Two electrons on a sphere around a magnetic monopole, between two solvable couplings

Two electrons on a sphere that is pierced evenly by four flux quanta have H = ½(π₁² + π₂²) + V, with V = 2/r along the chord r, for unit radius. For a radius of 2 bohr the energy is E/4 hartree. The π are kinetic momenta, every Landau level is kept, and there is no Zeeman term. E is the lowest level with total angular momentum 0, whose states are spatially symmetric.

Bounds are rounded outwards (lower ones down, upper ones up), and λ's fraction of the way between the solvable couplings is rounded down. Relative errors come from the printed numbers.

Write the state as f(r) times the free state in the lowest Landau level. On f, H = 2 + K + V, and means ⟨…⟩ have the weight r⁹ on [0, 2]. Here Krᵏ = ¼k(k + 10) rᵏ − k(k + 8) rᵏ⁻². With V = λ/r and ε = E − 2, f = Σcₖrᵏ needs k(k + 8)cₖ = λcₖ₋₁ + [¼(k − 2)(k + 8) − ε]cₖ₋₂, with c₀ = 1.

At λ = 0, f = 1 has ε = 0.

To end at degree 1 the series needs ε = 11/4, and then c₁ = (1/9)λ and c₂ = −11/80 + (1/180)λ². The largest zero of c₂, λ² = 99/4, λ ≈ 4.974937, gives the nodeless ground state f ≈ 1 + 0.5528r.

ε(λ) is concave, being a minimum of linear functions, and λ = 2 lies at least 0.40201 of the way from 0 to 4.974937, so ε ≥ 0.40201 × 11/4 ≥ 1.1055. The two exact states, used as trial states, give the tangents 2 × 0.555556 ≤ 1.1112 and 11/4 − 2.974937 × 0.550230 ≤ 1.1132, whose slopes are their means of 1/r.

At λ = 2 itself, take ε = 0.44, the best from a scan, and stop at degree 1, working with exact coefficients and rounding only for display:
f ≈ 1 + (2/9)r
(K + V − 0.44)f ≈ 0.004444 + 0.5133r.
Both are positive, so Barta gives ε ≥ 0.44.

⟨Krᵏ⟩ = 0 and ⟨r⟩ = 20/11 give ⟨r²⟩ = 10/3. So Barta's unrounded f has ⟨f²⟩ ≈ 1.9727, mean 0.44 + 0.6690461 and variance 0.001858. The second level is 6 at λ = 0, and it rises with λ, so Temple subtracts 0.001858/(6 − 1.1090461).

Against the estimate ε ≈ 1.10874736 from 14 powers:
method | ε | relative error
chord | ≥ 1.1055 | 0.29%
series of degree 1 | ≥ 0.44 | 60%
Temple | ≥ 1.108666 | 0.0073%
better tangent | ≤ 1.1112 | 0.22%
mean of Barta's f | ≤ 1.10905 | 0.027%
Hence 3.108666 ≤ E ≤ 3.10905.